A one-dimensional complex A₆B with contact forces

The real line holds six bosons A of mass 4 and charge −1 and one particle B of mass 3 and charge 6. H = Σpᵢ²/2mᵢ + Σgᵢⱼδ(xᵢ − xⱼ) over 21 pairs (ħ = 1), with the charges' products g(AA) = 1 and g(AB) = −6. Is A₆B stable, and where is the bottom E of its spectrum?

Decimal bounds are rounded outwards (lower ones down, upper ones up). Percentages come from the printed bounds.

A pair of reduced mass μ has the cusp exp(−κ|x|), with κ = −μg: κ(AA) = −1 × 2 = −2 and κ(AB) = 6 × 12/7 = 72/7. So AB is bound at −½ × 72/7 × 6 = −216/7.

Hall–Post: the internal kinetic energy is the sum of the pairs' relative ones with weights (mᵢ + mⱼ)/27, and each weight divides that pair's energy. Dropping the AA repulsion leaves E ≥ −6 × (216/7)/(7/27) = −34992/49 ≥ −714.1225.

Barta: E is at least the least Hψ/ψ of any positive ψ. The product ψ of the 21 cusps cancels every δ, and decays in each gap at the rate a = Σκ of the pairs spanning it. With vᵢ = −∂ᵢ ln ψ/mᵢ, the four orderings up to reflection have
ordering | a | v | Hψ/ψ = −Σ½mv² | probability, rounded to sum to 1
AAAAAAB | 2/7, 32/7, 90/7, 176/7, 290/7, 432/7 | −1/14, −15/14, −29/14, −43/14, −57/14, −71/14, 144/7 | −1/98 − 225/98 − 841/98 − 1849/98 − 3249/98 − 5041/98 − 31104/49 = −36707/49 | 0.0003
AAAAABA | 2/7, 32/7, 90/7, 176/7, 290/7, 2/7 | −1/14, −15/14, −29/14, −43/14, −57/14, 96/7, 1/14 | −1/98 − 225/98 − 841/98 − 1849/98 − 3249/98 − 13824/49 − 1/98 = −16907/49 | 0.0528
AAAABAA | 2/7, 32/7, 90/7, 176/7, 32/7, 2/7 | −1/14, −15/14, −29/14, −43/14, 48/7, 15/14, 1/14 | −1/98 − 225/98 − 841/98 − 1849/98 − 3456/49 − 225/98 − 1/98 = −5027/49 | 0.4788
AAABAAA | 2/7, 32/7, 90/7, 90/7, 32/7, 2/7 | −1/14, −15/14, −29/14, 0, 29/14, 15/14, 1/14 | −1/98 − 225/98 − 841/98 − 841/98 − 225/98 − 1/98 = −1067/49 | 0.4681
The least value, in AAAAAAB, proves E ≥ −36707/49 ≥ −749.1225. The probabilities go as 1/Πa, halved for AAABAAA with no separate mirror image, and averaging with their unrounded values gives E ≤ −7073/91 ≤ −77.7252.

The v need not be a gradient. Squaring ∂ᵢ + mᵢvᵢ proves E ≥ −max Σ½mv² whenever the separation speeds of two neighbours, before and after their exchange, add up to at least −2g: −2 for AA and 12 for AB. The optimum rounds to this, with v reversed and negated in mirror images.
ordering | v | Σ½mv²
AAAAAAB | 0, 0, −0.27, −1.27, −2.27, −3.27, 9.47 | 169.58455
AAAAABA | 0, −0.96, −1.96, −2.96, −3.96, 6.04, 5.3 | 169.3152
AAAABAA | −1.32, −2.32, −3.32, −4.32, 3.01, 5.01, 4.01 | 169.56975
AAABAAA | −2.67, −3.67, −4.67, 0, 4.67, 3.67, 2.67 | 169.6268
In AAAABAA, for instance, AA has 2 × (−1) = −2, AB has 7.33 + 4.67 = 12 with AAABAAA and BA has 2 + 10 = 12 with AAAAABA. Hence E ≥ −169.6268.

For an upper bound, let the rate in a gap depend freely on the two groups that it separates: a = 8.9 for A–A₅B, 40 for B–A₆, 18.9 for A₂–A₄B, 37.9 for AB–A₅, 27.7 for A₃–A₃B and 34.1 for A₂B–A₄.
ordering | probability | v | Σ½mv² | contacts Σga
AAAAAAB | 0.0499 | −2.225, −2.5, −2.2, −1.6, −0.95, −0.525, 40/3 | 306.2 | 8.9 + 18.9 + 27.7 + 34.1 + 37.9 − 240 = −112.5
AAAAABA | 0.2241 | −2.225, −2.5, −2.2, −1.6, −0.95, 29/3, 2.225 | 189.1 | 8.9 + 18.9 + 27.7 + 34.1 − 227.4 − 53.4 = −191.2
AAAABAA | 0.4494 | −2.225, −2.5, −2.2, −1.6, 76/15, 2.5, 2.225 | 98.11 | 8.9 + 18.9 + 27.7 − 204.6 − 113.4 + 8.9 = −253.6
AAABAAA | 0.2766 | −2.225, −2.5, −2.2, 0, 2.2, 2.5, 2.225 | 64.16 | 8.9 + 18.9 − 166.2 − 166.2 + 18.9 + 8.9 = −276.8
The unrounded entries give E ≤ −119.5146, and sums of 3, 8 and 24 such functions, which lack in–out correlation between identical particles, give −120.6201, −122.4805 and −123.0775 (1.2 s).

Against E ≤ −123.0775, relative gaps are 480% for Hall–Post, 509% for Barta and 38% for the unrounded v, whose bound is −169.5074 (20 ms). Dropping the AA repulsion lowers that to −243.001.

The same bound on the fragments gives thresholds of at least −146.9438 for A + A₅B, at least −121.6105 for A₂ + A₄B, at least −93.4462 for A₃ + A₃B, at least −62.9197 for A₂B + A₄, −216/7 for AB + A₅ and 0 for B + A₆. The upper bound is not below the value for A + A₅B, so stability is left open.